Entropy of a five-state model with exclusions up to second neighbours on the square lattice

Each site of the infinite square lattice is in one of the states a, b, c, d, e. Horizontal, vertical and diagonal neighbours may not form the pairs be, cc, ce, dd, de or ee, in either order. All allowed configurations have weight 1. Bound κ = lim Z^(1/N), where Z sums these weights on a rectangle of N sites with free boundaries. The entropy per site is ln κ.

Bounds are rounded outwards (lower ones down, upper ones up), and the gaps between them come from the printed numbers.

Let λₙ and μₙ be the growth factors of Z per row on an open strip and on a cylinder, with rows of n sites. Building Z column by column instead uses a matrix S that is symmetric, because the weights are mirror symmetric. Rayleigh's principle for S, with half of a strip as trial vector, gives κ^(n−m) ≥ λₙ/λₘ for odd m < n, and tr Sⁿ gives κⁿ ≤ μₙ for even n (Calkin–Wilf).

Each growth factor is the top eigenvalue of a transfer matrix T. Rows equivalent under spatial symmetry or exchanging c with d form one class, as do those joined by a slash, which continue alike. Entry (i, j) sums the weights of all rows of class j that can follow one of class i. Rows that are forbidden, or that nothing can follow, are left out.

Strip of 1, on a, b, c, e: T = [1 1 2 1; 1 1 2 0; 1 1 1 0; 1 0 0 0] has the characteristic factor x³ − 4x² + x + 1, so λ₁ ≈ 3.6511.
Strip of 2, on aa, ab/bb, ac/bc, ae, cd: T = [1 3 8 2 2; 1 3 8 0 2; 1 3 4 0 0; 1 0 0 0 0; 1 3 0 0 0] maps (20, 20, 13, 2, 8) to (204, 200, 132, 20, 80), so 200/20 ≤ λ₂ ≤ 204/20. Numerically, λ₂ ≈ 10.094. Closing it changes nothing, so μ₂ = λ₂.
Strip of 3, on aaa, aab, aac, aae, aba/abb/bab/bbb, abc/bac/bbc, aca/acb/bcb/cac/cbc, acd/bcd, aea/eae, bae, cad/cbd, cae, cdc: T = [1 2 4 2 5 12 12 8 2 2 4 4 2; 1 2 4 1 5 12 12 8 0 1 4 2 2; 1 2 3 1 5 9 6 2 0 1 2 1 0; 1 1 2 1 0 0 0 0 0 0 0 0 0; 1 2 4 0 5 12 12 8 0 0 4 0 2; 1 2 3 0 5 9 6 2 0 0 2 0 0; 1 2 2 0 5 6 6 0 0 0 0 0 0; 1 2 1 0 5 3 0 0 0 0 0 0 0; 1 0 0 0 0 0 0 0 0 0 0 0 0; 1 1 2 0 0 0 0 0 0 0 0 0 0; 1 2 2 0 5 6 0 0 0 0 2 0 0; 1 1 1 0 0 0 0 0 0 0 0 0 0; 1 2 0 0 5 0 0 0 0 0 0 0 0] maps (277, 273, 188, 31, 269, 186, 147, 94, 9, 30, 127, 24, 70) to (8552, 8425, 5815, 957, 8316, 5730, 4542, 2914, 277, 926, 3914, 738, 2168), so 738/24 ≤ λ₃ ≤ 2914/94. Numerically, λ₃ ≈ 30.877.
Cylinder of 3, on aaa, aab/abb/bbb, aac/abc/bbc, aae, acd/bcd: T = [1 7 24 3 12; 1 7 24 0 12; 1 7 12 0 0; 1 0 0 0 0; 1 7 0 0 0] maps (103, 103, 60, 4, 32) to (2660, 2648, 1544, 103, 824), so 2648/103 ≤ μ₃ ≤ 2660/103. Numerically, μ₃ ≈ 25.730.
Cylinder of 4, on aaaa, aaab, aaac, aaae, aabb/abab/abbb/bbbb, aabc/abac/abbc/abcb/bbbc, aacd/abcd/bbcd, abae, acac/acbc/bcbc, acad/acbd/bcbd, acae, acdc/bcdc, aeae, cdcd: T = [1 4 8 4 11 56 32 4 16 16 8 16 2 2; 1 4 8 1 11 56 32 1 16 16 2 16 0 2; 1 4 5 1 11 35 8 1 8 4 1 2 0 0; 1 1 2 1 0 0 0 0 0 0 0 0 0 0; 1 4 8 0 11 56 32 0 16 16 0 16 0 2; 1 4 5 0 11 35 8 0 8 4 0 2 0 0; 1 4 2 0 11 14 4 0 0 0 0 0 0 0; 1 1 2 0 0 0 0 0 0 0 0 0 0 0; 1 4 4 0 11 28 0 0 8 0 0 0 0 0; 1 4 2 0 11 14 0 0 0 4 0 0 0 0; 1 1 1 0 0 0 0 0 0 0 0 0 0 0; 1 4 1 0 11 7 0 0 0 0 0 0 0 0; 1 0 0 0 0 0 0 0 0 0 0 0 0 0; 1 4 0 0 11 0 0 0 0 0 0 0 0 0], so μ₄ ≈ 81.370.

Each eigenvalue lies between a Rayleigh quotient and the largest ratio (Tv)ᵢ/vᵢ of a positive vector (Collatz–Wielandt), and what follows uses those enclosures unrounded, or the exact values. The table takes the best m, and gives the least gap so far in ln κ over the entropy, Δ ≈ 1.10 per site. The time at n = 5 includes finding μ₅.
n | m | κ ≥ | κ ≤ | gap/Δ | time
2 | 1 | 2.7646 | 3.1771 | 13% | <0.01 s
3 | 1 | 2.9080 | – | 8.0% | <0.01 s
4 | 3 | 2.9690 | 3.0035 | 1.1% | 0.01 s
5 | 3 | 2.9848 | – | 0.57% | 0.06 s
6 | 5 | 2.9894 | 2.9935 | 0.12% | 0.5 s
7 | 5 | 2.9914 | – | 0.064% | 0.5 s
8 | 7 | 2.99204 | 2.99255 | 0.015% | 15 s

Parity matters here: λ₃/λ₂ = 3.059 exceeds κ and μ₃^(1/3) = 2.952 is below κ. The trial vector may also weight the states a, b, c, d, e along each side of the strip: (5, 5, 3, 3, 0) lifts λ₂/λ₁ from 2.7646 to 2.9898, and (5, 5, 3, 3, 0) lifts √(λ₅/λ₃) from 2.98484 to 2.99241.

Altogether 2.99241 ≤ κ ≤ 2.99255, so 1.096079 ≤ ln κ ≤ 1.096126. With activities exp(∓0.05) for state a, μ₈ gives κ ≤ 2.93537 and κ ≤ 3.05247. By convexity, with κ ≥ 2.99241, its share ρ of the sites obeys 0.384 ≤ ρ ≤ 0.398.